Pairing of 10 active electrons in shells of a circular disc: quasi-spin bounds

Above ten frozen levels, the model keeps five levels at ε = 0, 0.4, 0.8, 2.7, 2.8 (in model units), with room for 2, 2, 2, 2, 2 time-reversed pairs. Of the 10 electrons, one in level 3 and one in level 4 stay unpaired (seniority 2), and their fixed energy 3.5 is left out. With p_j pairs in level j, and S₊ = Σ S_j₊ creating a pair in any state,
H = 0.8 p₂ + 1.6 p₃ + 5.4 p₄ + 5.6 p₅ − G S₊S₋, G = 0.4.
Bound the lowest energy E in this sector.

Bounds are rounded outwards (lower ones down, upper ones up), and the terms that go into them to the safe side. Gaps come from the printed numbers, unless stated otherwise.

Blocking leaves Ω = 2, 2, 1, 1, 2 places for 4 pairs. The levels are quasi-spins 1, 1, 1/2, 1/2, 1, with S_j₊S_j₋ = p_j(Ω_j − p_j + 1). The Fermi sea p = (2, 2, 0, 0, 0) gives E ≤ 1.6 − 0.4·(2·1 + 2·1) = 0. The total quasi-spin is ≤ 4, so its Casimir gives S₊S₋ ≤ 4·5 = 20 and E ≥ 1.6 − 0.4·20 = −6.4. The state φ that attains 20 fills each level to 1/2, and has energy (1/2)·19.8 − 8 ≤ 1.900.

Cauchy–Schwarz. With weights w = 0.289, 0.289, 0.205, 0.074, 0.143 of sum 1, S₊S₋ ≤ Σ S_j₊S_j₋/w_j, so H ≥ Σ f_j(p_j) with convex f_j:
f₁ = −(0.4/0.289) p(3 − p), increments −2.768, 0
f₂ = 0.8 p − (0.4/0.289) p(3 − p), increments −1.968, 0.800
f₃ = 1.6 p − (0.4/0.205) p(2 − p), increments −0.351
f₄ = 5.4 p − (0.4/0.074) p(2 − p), increments −0.005
f₅ = 5.6 p − (0.4/0.143) p(3 − p), increments 0.006, 5.600
The 4 smallest increments end at −0.005 (next: 0) and give p = (1, 1, 1, 1, 0), so E ≥ −2.7682 − 1.9682 − 0.3513 − 0.0055 + 0 ≥ −5.094.

Pair vibrations (RPA). Close the lowest three levels, with five pairs and energy 3.2. Let b = S_j₋/√Ω_j above and S_j₊/√Ω_j below. Then b†b is at most the number of excitations and [b, b†] ≤ 1, so Bogoliubov's sum of squares for true bosons, if stable, still bounds H from below. Give the bosons the coupling 0.26, and bound the other 0.14 of G by the Casimir. The modes solve
2/z + 2/(z − 0.8) + 1/(z − 1.6) + 1/(5.4 − z) + 2/(5.6 − z) = 1/0.26.
At z = 2.6386 the left side is at most 0.75798 + 1.08779 + 0.96284 + 0.36214 + 0.67536 < 1/0.26, so this chemical potential is stable, and the roots below that are ≤ 0.2591, 1.2522 and 2.6386. Their shifts from the closed levels give the zero-point energy, and the missing pair counts at the chemical potential, so E ≥ 3.2 − 2.6386 − (0.2591 − 0) − (1.2522 − 0.8) − (2.6386 − 1.6) − 0.14·20 ≥ −3.989.

Barta. No off-diagonal element of H is positive, so E is at least the least local energy Hψ/ψ of any ψ > 0. With the amplitude Π x_j^p_j on each placement of the 4 pairs, Hψ/ψ = Σ 2ε_j p_j − G[4 + (Σ p_j/x_j)(Σ (Ω_j − p_j) x_j)]. For x = 1, 0.74, 0.51, 0.26, 0.26, the five lowest of the 26 fillings p and the highest are
(1, 2, 1, 0, 0): 3.2 − 0.4·(4 + 5.6635·1.78) ≥ −2.433
(2, 1, 1, 0, 0): 2.4 − 0.4·(4 + 5.3122·1.52) ≥ −2.430
(2, 2, 0, 0, 0): 1.6 − 0.4·(4 + 4.7028·1.29) ≥ −2.427
(0, 0, 1, 1, 2): 18.2 − 0.4·(4 + 13.49925·3.48) ≥ −2.191
(0, 2, 1, 1, 0): 8.6 − 0.4·(4 + 8.5097·2.52) ≥ −1.578
(2, 0, 0, 0, 2): 11.2 − 0.4·(4 + 9.6924·2.25) ≥ 0.876
So E ≥ −2.433.

Two-level pieces. Write H as a sum of four pieces, each with one step of the spectrum and a share of G, so that E is at least the sum of their minima. With q pairs above level k, a piece is tridiagonal in q, for two quasi-spins that Perron–Frobenius makes maximal.
k | piece | quasi-spins | q | lowest ≥
1 | 0.8 q − 0.02 S₊S₋ | 1, 3 | 2 to 4 | 1.3474
2 | 0.8 q − 0.084 S₊S₋ | 2, 2 | 0 to 4 | −0.6397
3 | 3.8 q − 0.292 S₊S₋ | 5/2, 3/2 | 0 to 3 | −3.0422
4 | 0.2 q − 0.004 S₊S₋ | 3, 1 | 0 to 2 | −0.0500
Piece 1 has diagonal (1.36, 2.12, 2.96) and off-diagonal −0.02·(√24, √24). Shifted by −1.3474, its pivots are 0.0126, 0.0107, 0.72 > 0.
Piece 3 has diagonal (−2.336, 0.296, 4.096, 9.064) and off-diagonal −0.292·(√24, 6, √24). Shifted by 3.0422, its pivots are 0.706, 0.441, 0.170, 0.098 > 0.
Piece 4 has diagonal (−0.048, 0.144, 0.352) and off-diagonal −0.004·(√24, √24). Shifted by 0.0500, its pivots are 0.00200, 0.00200, 0.21 > 0.
Summing all four, E ≥ −2.385.

The projected BCS state (S₁₊ + 0.78 S₂₊ + 0.56 S₃₊ + 0.18 S₄₊ + 0.17 S₅₊)⁴|blocked⟩/4! has a squared norm of about 1.28, the t⁴ coefficient of (1 + t)² (1 + 0.6084 t)² (1 + 0.3136 t) (1 + 0.0324 t) (1 + 0.0289 t)². It has ⟨p⟩ ≈ 1.69, 1.51, 0.565, 0.0868, 0.156 and, from unrounded values, Σ 2ε_j⟨p_j⟩ ≤ 3.44857 and ⟨S₊S₋⟩ ≥ 13.17916, so E ≤ 3.44857 − 0.4·13.17916 ≤ −1.8230. Barta's least and greatest local energies Hψ/ψ for a converged ψ > 0 (26 components, 20 ms) give −1.8348 ≤ E ≤ −1.8347, with ⟨p⟩ ≈ 1.69, 1.51, 0.552, 0.0856, 0.159. That upper bound is a gain of 1.8347 on the sea, of which this projected state misses 0.64%.

The column G = 0.4 gives the gap from each lower bound above to −1.8347, as a share of that gain. The other two use their own gains, and retuned, unrounded bounds.
method | G = 0.1 | G = 0.4 | G = 1.6 | time
Casimir | 1857% | 249% | 40% | <1 ms
Cauchy–Schwarz | 617% | 178% | 102% | 40 ms
bosons | 85% | 117% | 26% | 0.1 s
Barta | 109% | 33% | 2.5% | 30 ms
two-level pieces | 260% | 30% | 1.2% | 70 ms